Which excitation classes a density-matrix bound needs: HPCl⁺, (10e, 8o)

The model geometry is Cs, with these bond lengths in Å: P–Cl 1.95; P–H 1.44. Angle: H–P–Cl 97°. H is the Coulomb Hamiltonian of 10 electrons in the 8 natural orbitals of a ¹A′ CASSCF/def2-SVP solution, with 11 inner orbitals (9 a′, 2 a″) kept full. This finite model is defined by its integrals in double precision, and its lower bounds say nothing about the continuum.

Orbitals (Cs labels; main atomic weights):
1 (a′): Cl 3p
2 (a′): σ(P–Cl, P–H); P 3s 50%, H 1s 23%
3 (a′): σ(P–Cl, P–H); Cl 3p 45%, P 3p 33%
4 (a″): π(P–Cl); Cl 3p 81%, P 3p 18%
5 (a′): on P; P 3p 52%, P 3s 28%
6 (a″): π*(P–Cl); P 3p 79%, Cl 3p 18%
7 (a′): σ*(P–Cl); P 3p 55%, Cl 3p 28%
8 (a′): σ*(P–H); H 1s 48%, P 3p 35%

The determinant Φ with occupations |22222000⟩ lies at −800.2253 hartree. E is H's lowest singlet eigenvalue, in millihartree (mEh) from there, and −E will be called the correlation energy. If operators are sorted by whether each index is filled or empty in Φ, which classes tighten the lower bound?

Energy bounds are rounded outwards (lower ones down, upper ones up). The gaps and percentages that follow come from the printed numbers.

⟨H⟩ is linear in the one- and two-electron density matrices (the moments), so its minimum under conditions that every state obeys is a lower bound, here certified in interval arithmetic. The minimizing moments are called the optimum. With annihilators a, occupations n = a†a and their total N, ⟨B†B⟩ ≥ 0 for any linear combination B of monomials aa (D), a†a† (Q) or a†a (G). For aaa (T1) or a†aa (T2), the three-electron terms cancel in ⟨B†B + BB†⟩ ≥ 0. The moments are spin-invariant, and obey the sum rules ⟨X(N − 10)⟩ = ⟨XS_z⟩ = 0 for X = 1 or a†a.

Full CI (616 ¹A′ functions) gives a state Ψ with the leading weights |22222000⟩ 0.939, |22202200⟩ 0.0089, |22220200⟩ 0.0088, |22112110⟩ 0.0083, |22211110⟩ 0.0047, |22022020⟩ 0.0028 and occupations 1.997, 1.983, 1.971, 1.963, 1.960, 0.063, 0.035, 0.028. Ψ proves E ≤ −66.419 and is numerically exact, so a lower bound's gap to that is its own slack. DQG gives E ≥ −75.45 in 0.4 s, a gap of 9.031 mEh, or 14% of the correlation energy.

Write o for an annihilator on the filled orbitals 1, 2, 3, 4 and 5, and v for one on the empty 6, 7 and 8. The column Φ has ⟨B†B⟩, or ⟨B†B + BB†⟩, in Φ for a monomial B on distinct spin orbitals. Moments are uncertified. Barring one class of monomials from the B of DQG gives:
class | monomials | Φ | E ≥ without it | factor on the gap
oo (D) | C(10,2) = 45 | 1 | −77.04 | ×1.18
ov (D) | 10×6 = 60 | 0 | −75.54 | ×1.01
vv (D) | C(6,2) = 15 | 0 | −77.04 | ×1.18
o†o† (Q) | C(10,2) = 45 | 0 | −92.7 | ×2.91
o†v† (Q) | 10×6 = 60 | 0 | −82.78 | ×1.81
v†v† (Q) | C(6,2) = 15 | 1 | −90.1 | ×2.62
o†o (G) | 10×10 = 100 | 0 | −113.0 | ×5.16
o†v (G) | 10×6 = 60 | 0 | −216.7 | ×16.6
v†o (G) | 6×10 = 60 | 1 | −197.1 | ×14.5
v†v (G) | 6×6 = 36 | 0 | −99.3 | ×3.64

Without vv, the optimum violates D, for example on orbitals 5 [on P], 6 [π*(P–Cl)] and 8 [σ*(P–H)]. Take B₁ = a₅↓a₅↑, B₂ = a₆↓a₆↑ and B₃ = a₈↓a₈↑.
rounded mean of | Ψ | optimum
B₁†B₁ = n₅↑n₅↓ | 0.9725 | 0.9665
B₂†B₂ = n₆↑n₆↓ | 0.0236 | 0.0332
B₃†B₃ = n₈↑n₈↓ | 0.0115 | 0.0137
B₁†B₂ = a†₅↑a†₅↓a₆↓a₆↑ | −0.0927 | −0.1155
B₁†B₃ = a†₅↑a†₅↓a₈↓a₈↑ | −0.0345 | −0.0424
B₂†B₃ = a†₆↑a†₆↓a₈↓a₈↑ | 0.0039 | −0.0108
For B = B₁ + 6B₂ + 7B₃, the last column gives ⟨B†B⟩ = 0.9665 + 36×0.0332 + 49×0.0137 − 12×0.1155 − 14×0.0424 − 84×0.0108 = −0.0538, against 1.1178 in Ψ.

Without o†o†, the optimum violates Q, for example on orbitals 4 [π(P–Cl)] and 6 [π*(P–Cl)]. Take B₁ = a†₆↑a†₆↓ and B₂ = a†₄↑a†₄↓.
rounded mean of | Ψ | optimum
B₁†B₁ = (1−n₆↑)(1−n₆↓) = 1 − n₆↑ − n₆↓ + n₆↑n₆↓ | 0.960 | 0.917
B₂†B₂ = (1−n₄↑)(1−n₄↓) = 1 − n₄↑ − n₄↓ + n₄↑n₄↓ | 0.010 | −0.003
B₁†B₂ = a₆↓a₆↑a†₄↑a†₄↓ = a†₄↑a†₄↓a₆↓a₆↑ | −0.093 | −0.136
The last column's −0.003 for B₂ is already impossible, and the cross term makes it worse. For B = B₁ + 5B₂, ⟨B†B⟩ = 0.917 − 25×0.003 − 10×0.136 = −0.518, against 0.280 in Ψ.

Without o†v, the optimum violates G, for example on orbitals 3 [σ(P–Cl, P–H)], 4 [π(P–Cl)], 6 [π*(P–Cl)] and 7 [σ*(P–Cl)]. Take B₁ = a†₆↑a₄↑, B₂ = a†₃↑a₇↑ and B₃ = a†₃↓a₇↓.
rounded mean of | Ψ | optimum
B₁†B₁ = n₄↑(1−n₆↑) = n₄↑ − n₄↑n₆↑ | 0.968 | 0.848
B₂†B₂ = (1−n₃↑)n₇↑ = n₇↑ − n₃↑n₇↑ | 0.009 | 0.038
B₃†B₃ = (1−n₃↓)n₇↓ = n₇↓ − n₃↓n₇↓ | 0.009 | 0.038
B₁†B₂ = a†₄↑a₆↑a†₃↑a₇↑ = −a†₃↑a†₄↑a₇↑a₆↑ | 0.039 | 0.179
B₁†B₃ = a†₄↑a₆↑a†₃↓a₇↓ = −a†₃↓a†₄↑a₇↓a₆↑ | 0.049 | 0.178
B₂†B₃ = a†₇↑a₃↑a†₃↓a₇↓ = −a†₃↓a†₇↑a₇↓a₃↑ | 0.005 | 0.000
For B = B₁ − 2B₂ − 2B₃, the last column gives ⟨B†B⟩ = 0.848 + 4×0.038 + 4×0.038 − 4×0.179 − 4×0.178 + 8×0.000 = −0.276, against 0.728 in Ψ.

Now add one three-index class to DQG. An eigenvalue is the least value of a condition's mean square over B with coefficients of norm 1, here at the DQG optimum (– if above −10⁻⁵).
class | monomials | Φ | eigenvalue | E ≥ | gap closed
ooo (T1) | C(10,3) = 120 | 1 | – | −75.45 | 0%
oov (T1) | C(10,2)×6 = 270 | 0 | −0.0042 | −74.09 | 15%
ovv (T1) | 10×C(6,2) = 150 | 0 | −0.0035 | −75.11 | 3.8%
vvv (T1) | C(6,3) = 20 | 1 | – | −75.45 | 0%
o†oo (T2) | 10×C(10,2) = 450 | 0 | −0.0022 | −75.30 | 1.7%
o†ov (T2) | 10×10×6 = 600 | 0 | −0.0045 | −73.87 | 17%
o†vv (T2) | 10×C(6,2) = 150 | 1 | – | −75.45 | 0%
v†oo (T2) | 6×C(10,2) = 270 | 1 | – | −75.45 | 0%
v†ov (T2) | 6×10×6 = 360 | 0 | −0.0059 | −73.93 | 17%
v†vv (T2) | 6×C(6,2) = 90 | 0 | −0.00061 | −75.44 | 0.1%

Within o†ov, the DQG optimum violates T2, for example on orbitals 3 [σ(P–Cl, P–H)], 5 [on P], 7 [σ*(P–Cl)] and 8 [σ*(P–H)]. Take B₁ = a†₅↓a₈↑a₃↑, B₂ = a†₅↓a₇↑a₃↑ and B₃ = a†₅↓a₇↑a₅↑ (braces are anticommutators).
rounded mean of | Ψ | DQG
{B₁†, B₁} = n₃↑(1−n₅↓)n₈↑ + (1−n₃↑)n₅↓(1−n₈↑) = n₅↓ − n₃↑n₅↓ + n₃↑n₈↑ − n₅↓n₈↑ | 0.0106 | 0.0090
{B₂†, B₂} = n₃↑(1−n₅↓)n₇↑ + (1−n₃↑)n₅↓(1−n₇↑) | 0.0062 | 0.0060
{B₃†, B₃} = n₅↑(1−n₅↓)n₇↑ + (1−n₅↑)n₅↓(1−n₇↑) | 0.0045 | 0.0050
{B₁†, B₂} = [n₃↑(1−n₅↓) − (1−n₃↑)n₅↓]a†₈↑a₇↑ = (n₃↑ − n₅↓)a†₈↑a₇↑ | 0.0010 | 0.0036
{B₁†, B₃} = [(1−n₅↓) + n₅↓]a†₃↑a†₈↑a₇↑a₅↑ = a†₃↑a†₈↑a₇↑a₅↑ | −0.0022 | −0.0023
{B₂†, B₃} = [(1−n₅↓)n₇↑ − n₅↓(1−n₇↑)]a†₃↑a₅↑ = −(n₅↓ − n₇↑)a†₃↑a₅↑ | 0.0036 | 0.0049
For B = B₁ − 2B₂ + 2B₃, the last column gives ⟨B†B + BB†⟩ = 0.0090 + 4×0.0060 + 4×0.0050 − 4×0.0036 − 4×0.0023 − 8×0.0049 = −0.0098, against 0.0118 in Ψ. Alone, this 3×3 block gives E ≥ −75.43, closing 0.2% of the gap.

Two classes in the same B also bring their cross terms. The best six of the 21 pairs within T1 or T2:
pair | their separate shares | E ≥ | gap closed
o†oo with v†ov | 1.7% and 17% | −71.82 | 40%
o†ov with v†ov | 17% and 17% | −72.17 | 36%
o†ov with v†vv | 17% and 0.1% | −72.22 | 36%
o†ov with v†oo | 17% and 0% | −72.46 | 33%
o†oo with o†ov | 1.7% and 17% | −73.05 | 27%
o†vv with v†ov | 0% and 17% | −73.32 | 24%

Across o†oo and v†ov, the DQG optimum violates T2, for example on orbitals 2, 3 [σ(P–Cl, P–H)], 5 [on P] and 7 [σ*(P–Cl)]. Take B₁ = a†₃↓a₅↑a₃↑, B₂ = a†₇↓a₇↑a₃↑ and B₃ = a†₂↓a₃↑a₂↑.
rounded mean of | Ψ | DQG
{B₁†, B₁} = n₃↑(1−n₃↓)n₅↑ + (1−n₃↑)n₃↓(1−n₅↑) = n₃↓ − n₃↑n₃↓ + n₃↑n₅↑ − n₃↓n₅↑ | 0.00686 | 0.00633
{B₂†, B₂} = n₃↑n₇↑(1−n₇↓) + (1−n₃↑)(1−n₇↑)n₇↓ | 0.00440 | 0.00324
{B₃†, B₃} = n₂↑(1−n₂↓)n₃↑ + (1−n₂↑)n₂↓(1−n₃↑) | 0.00285 | 0.00040
{B₁†, B₂} = [n₃↑ + (1−n₃↑)]a†₅↑a†₇↓a₇↑a₃↓ = a†₅↑a†₇↓a₇↑a₃↓ | 0.00356 | 0.00414
{B₁†, B₃} = −[n₃↑ + (1−n₃↑)]a†₂↓a†₅↑a₃↓a₂↑ = −a†₂↓a†₅↑a₃↓a₂↑ | 0.00111 | 0.00100
{B₂†, B₃} = −[n₃↑ + (1−n₃↑)]a†₂↓a†₇↑a₇↓a₂↑ = −a†₂↓a†₇↑a₇↓a₂↑ | 0.00027 | −0.00039
For B = B₁ − B₂ − B₃, the last column gives ⟨B†B + BB†⟩ = 0.00633 + 0.00324 + 0.00040 − 2×0.00414 − 2×0.00100 − 2×0.00039 = −0.00109, against 0.00531 in Ψ. Alone, this 3×3 block gains next to nothing.

Across o†ov and v†ov, the DQG optimum violates T2, for example on orbitals 2 [σ(P–Cl, P–H)], 5 [on P], 6 [π*(P–Cl)] and 8 [σ*(P–H)]. Take B₁ = a†₂↓a₆↑a₅↑, B₂ = a†₆↓a₈↑a₂↑ and B₃ = a†₂↓a₆↑a₂↑, with {B₁†, B₂} = 0.
rounded mean of | Ψ | DQG
{B₁†, B₁} = (1−n₂↓)n₅↑n₆↑ + n₂↓(1−n₅↑)(1−n₆↑) = n₂↓ − n₂↓n₅↑ − n₂↓n₆↑ + n₅↑n₆↑ | 0.00855 | 0.00868
{B₂†, B₂} = n₂↑(1−n₆↓)n₈↑ + (1−n₂↑)n₆↓(1−n₈↑) | 0.01138 | 0.00637
{B₃†, B₃} = n₂↑(1−n₂↓)n₆↑ + (1−n₂↑)n₂↓(1−n₆↑) | 0.00476 | 0.00128
{B₁†, B₃} = [(1−n₂↓)n₆↑ − n₂↓(1−n₆↑)]a†₅↑a₂↑ = −(n₂↓ − n₆↑)a†₅↑a₂↑ | −0.00403 | −0.00339
{B₂†, B₃} = [n₂↑ + (1−n₂↑)]a†₂↓a†₈↑a₆↓a₆↑ = a†₂↓a†₈↑a₆↓a₆↑ | 0.00001 | 0.00159
For B = B₁ − B₂ + 3B₃, the last column gives ⟨B†B + BB†⟩ = 0.00868 + 0.00637 + 9×0.00128 − 6×0.00339 − 6×0.00159 = −0.00331, against 0.03853 in Ψ. Alone, this 3×3 block gains next to nothing.

From the best pair, classes are added according to the eigenvalue that they expose at the last optimum.
added | eigenvalue | spin-adapted operators | E ≥ | gap over −E | DQG gap closed | seconds
o†oo, v†ov | −0.0083 | 310 | −71.82 | 8.1% | 40% | 0.9
o†vv | −0.0063 | 370 | −69.96 | 5.3% | 61% | 1.2
o†ov | −0.0029 | 595 | −68.152 | 2.6% | 81% | 3.3
v†oo | −0.00070 | 700 | −67.437 | 1.5% | 89% | 4.7
v†vv | −0.00057 | 736 | −66.707 | 0.43% | 97% | 4.9
ooo, oov, ovv, vvv | not calculated | 960 | −66.707 | 0.43% | 97% | 6.0

With 32% of the operators, o†oo and v†ov bring 42% of what all of T1 and T2 bring.